The magnetization curve of the spin-1 XX chain with single-ion anisotropy

Each site n ∈ ℤ has a spin Sₙ of length 1 (ħ = 1), and

H = H₀ − h Sᶻ_total, with H₀ = Σₙ [SˣₙSˣₙ₊₁ + SʸₙSʸₙ₊₁ + 2 (Sᶻₙ)²].

Bound M, the ground state's Sᶻ per site, for h ≥ 0.

Bounds on energies, M and h are rounded outwards (lower ones down, upper ones up). Widths come from the printed bounds.

Let e(h) be the ground-state energy per site. At h = 0.8, the translates of

K = 0.16 (Sˣ₁Sˣ₂ + Sʸ₁Sʸ₂) + 0.34 (Sˣ₂Sˣ₃ + Sʸ₂Sʸ₃) + 0.34 (Sˣ₃Sˣ₄ + Sʸ₃Sʸ₄) + 0.16 (Sˣ₄Sˣ₅ + Sʸ₄Sʸ₅) + 0.12 (Sᶻ₁)² + 0.52 (Sᶻ₂)² + 0.72 (Sᶻ₃)² + 0.52 (Sᶻ₄)² + 0.12 (Sᶻ₅)² − 0.06 Sᶻ₁ − 0.2 Sᶻ₂ − 0.28 Sᶻ₃ − 0.2 Sᶻ₄ − 0.06 Sᶻ₅

add up to H. The lowest sectors of K begin at −0.311 for total Sᶻ = −1 (45 states), −0.4921 for 0 (51), −0.4931 for 1 (45) and −0.407 for 2 (30). So e(0.8) ≥ −0.494.

Below, L ≤ e comes in the same way from clusters of up to seven spins, with optimized weights. These are separate certificates, which are not printed, and L(0.8) = −0.48 improves on the bound from K. A matrix-product state with ⟨H₀⟩ ≤ ε and magnetization m (both rounded safely) gives e ≤ U = ε − hm, rounded up. Reversing all spins shows that M ≥ 0 for h > 0. A ground state at h is a trial state at h′, so (h′ − h)M ≤ U(h) − L(h′), and the best h′ on each side gives the last column. A cluster certificate proves M = 1 for h > 4.001.

h | ε | m | U | L | proved M
0 | −0.4461 | 0 | −0.4461 | −0.4559 | within ±0.035
0.4 | −0.4461 | 0 | −0.4461 | −0.46 | 0 to 0.085
0.8 | −0.3826 | 0.0983 | −0.4612 | −0.48 | 0.006 to 0.20
1.2 | −0.2852 | 0.196 | −0.5204 | −0.539 | 0.10 to 0.30
1.6 | −0.1564 | 0.2881 | −0.6173 | −0.639 | 0.19 to 0.38
2 | 0.0069 | 0.3788 | −0.7507 | −0.769 | 0.27 to 0.48
2.4 | 0.2072 | 0.4698 | −0.9203 | −0.939 | 0.37 to 0.57
2.8 | 0.4493 | 0.5629 | −1.1268 | −1.146 | 0.46 to 0.65
3.2 | 0.7456 | 0.6616 | −1.3715 | −1.385 | 0.56 to 0.75
3.6 | 1.1315 | 0.7749 | −1.6581 | −1.6677 | 0.68 to 0.86
4 | 2.00001 | 1 | −1.99999 | −2.00001 | 0.83 to 1
4.4 | 2 | 1 | −2.4 | −2.4 | 1

The trial states stay at m ≈ 0 from h = 0 to 0.4, but with U − L up to 0.0139 there, M is held only loosely. The trial state at h = 0 has, averaged over n, ⟨SˣₙSˣₙ₊₁ + SʸₙSʸₙ₊₁⟩ = −0.800 and ⟨(Sᶻₙ)²⟩ = 0.177.

At h = 0.4, the rows 0 and 0.8 give (−0.4559 + 0.4461)/0.4 ≤ M ≤ (−0.4461 + 0.48)/0.4. That interval depends on the cluster as follows. The row S₁…S₅ beats the −0.494 of K on the same cluster, because K has simple weights in place of the optimal ones.

cluster | L(0) | L(0.8) | M(0.4) | width, as a part of saturation | time
S₁S₂ | −0.733 | −0.733 | 0 to 0.72 | 72% | 0.02 s
S₁S₂S₃ | −0.549 | −0.553 | 0 to 0.27 | 27% | 0.04 s
S₁…S₄ | −0.495 | −0.51 | 0 to 0.16 | 16% | 0.06 s
S₁…S₅ | −0.473 | −0.493 | 0 to 0.12 | 12% | 0.5 s
S₁…S₆ | −0.462 | −0.484 | 0 to 0.095 | 9.5% | 0.9 s
up to 7 spins | −0.4559 | −0.48 | 0 to 0.085 | 8.5% | 3 s

The rounded table can't prove an exactly flat plateau, but it limits how wide one can be. A state of magnetization M has ⟨H₀⟩ ≥ L + hM for every row of the first table. To be a ground state it must lie at or below every trial energy, which is possible only between the fields listed here for chosen values of M.

M | ⟨H₀⟩ ≥ | lowest h | highest h
0 | −0.4559 | 0 | (−0.3826 + 0.4559)/0.0983 ≤ 0.75
1/2 | 0.261 | (0.261 − 0.0069)/(0.5 − 0.3788) ≥ 2.09 | (0.4493 − 0.261)/(0.5629 − 0.5) ≤ 3.00